Ground state of 16 particles with the Riesz repulsion 1/r² on an oblate spheroid

16 identical classical particles lie on the spheroid ρ² + (z/0.25)² = 1 (ρ is the distance from the z axis). Each of the 120 pairs adds v = 1/r², with r the straight-line distance. Enclose the lowest energy E₀ over all configurations.

Bounds, including the cost of any other n, are rounded outwards (lower ones down, upper ones up) after allowing for numerical error, which can move even a round value. Gaps come from the printed bounds, and shares of the gap are rounded so that they add up.

The tangent in r² at r = 1.46 gives v ≥ 0.93826 − 0.22009r² (rounded outwards). All points lie in a ball of squared radius 1, so Σ_pairs r² ≤ 256, and E₀ ≥ 56.2. A regular 16-gon at ρ = 1 has the distances 0.39, 0.765, 1.111, 1.414, 1.663, 1.848, 1.962, 2. Unrounded, they give v = 6.57, 1.71, 0.810, 0.500, 0.362, 0.293, 0.260, 0.250, so E₀ ≤ 170.1.

The best of 600 numerical descents (point group D2d), with its particles grouped by place on the meridian, and with distances and energies from the unrounded positions:
particles | ρ | z | azimuths φ (°) | nearest r | Σv within
2 | 0.379 | 0.231 | 75 255 | 0.684 | 1.7437
12 | 1 | −0.01 to 0.01 | 0 30 60 90 120 150 180 210 240 270 300 330 | 0.516 | 71.5207
2 | 0.379 | −0.231 | 165 345 | 0.684 | 1.7437
Pairs between rows add 25.8645 (1 with 2), 7.9855 (1 with 3), 25.8645 (2 with 3). The total, verified and rounded up, gives E₀ ≤ 134.723.

Let K(x, x′) = Σ_m K_m(s, s′) cos m(φ − φ′), s being the place on the meridian. If each K_m is a positive semidefinite form in a few functions of s, then Σ_ij K, with i = j included, is a sum of squares. Subtracting it and sharing the one-body terms among the pairs gives E₀ ≥ 120 min [v − 2K(x, x′) + W(x) + W(x′)] with W = −K(x, x)/15. With functions adapted to the trial configuration above, a semidefinite program picks K at sampled positions, and the minimum is then bounded rigorously on small cells that cover all positions. Its dual, the relaxed optimum, is a pair distribution that no configuration need have. The table gives its (uncertified) particle count and mean z in zones cut midway between the rows above. Gaps are relative to 16a|v′(a)| = 120, with a = 0.516 the median nearest distance.
functions for m = 0, 1, … | relaxed optimum | lower bound | gap | seconds
4 1 1 1 | 0.02 at 0.24, 15.96 at ≈0, 0.02 at −0.24 | 98.3 | 30% | 6.9
5 3 1 1 1 1 | 1.24 at 0.24, 13.52 at ≈0, 1.24 at −0.24 | 120.7 | 12% | 6.1
6 5 3 3 2 1 1 1 1 | 1.98 at 0.23, 12.02 at ≈0, 2 at −0.23 | 132.53 | 1.8% | 7.8
9 7 6 5 4 3 3 2 1 1 1 1 | 2.17 at 0.23, 11.65 at ≈0, 2.18 at −0.23 | 134.494 | 0.19% | 14
12 10 9 8 7 6 5 5 4 3 3 2 1 1 1 1 | 2.15 at 0.23, 11.69 at ≈0, 2.16 at −0.23 | 134.542 | 0.15% | 27

A harmonic costs nothing on a thin ring where its own sum vanishes. On the trial's largest row, the unrounded angles give Σ_ij cos m(φ − φ′) = 0, 0, 0, 0.003, 0, 0, 0, 0.01, 0, 0, 0, 143.95, 0, 0 for m = 1 to 14. Of the best kernel's gap of 0.181 (with shares from unrounded values), 26% is the trial's Σ_ij K, led by m = 0 (24%). Passing from sampled positions to whole cells loses 43%, and the rest is pairs above the minimum.

The number n of particles with |z| < 0.25 cos(π/4) ≈ 0.177 is 12 in the trial and 11.69 in the best kernel's relaxed optimum. Once n is fixed, pairs with two, one or no particles there can have separate minima. For n = 12 a new kernel gives 66 × 1.158348 + 48 × 1.097067 + 6 × 0.924832 ≥ 134.659. One more kernel is made for n = 0 to 11 together and one for n = 13 to 16 together (69 s in all), and each n takes the best bound from any kernel, the earlier ones included:
n | E, at least
0 to 9 | 138.162
10 | 136.623
11 | 135.081
12 | 134.659
13 | 136.592
14 | 139.762
15 to 16 | 142.792
Every ground state thus has n = 12, and any other n costs at least 0.35 more. In all, 134.659 ≤ E₀ ≤ 134.723, a gap of 0.053% against the tangent's 65%.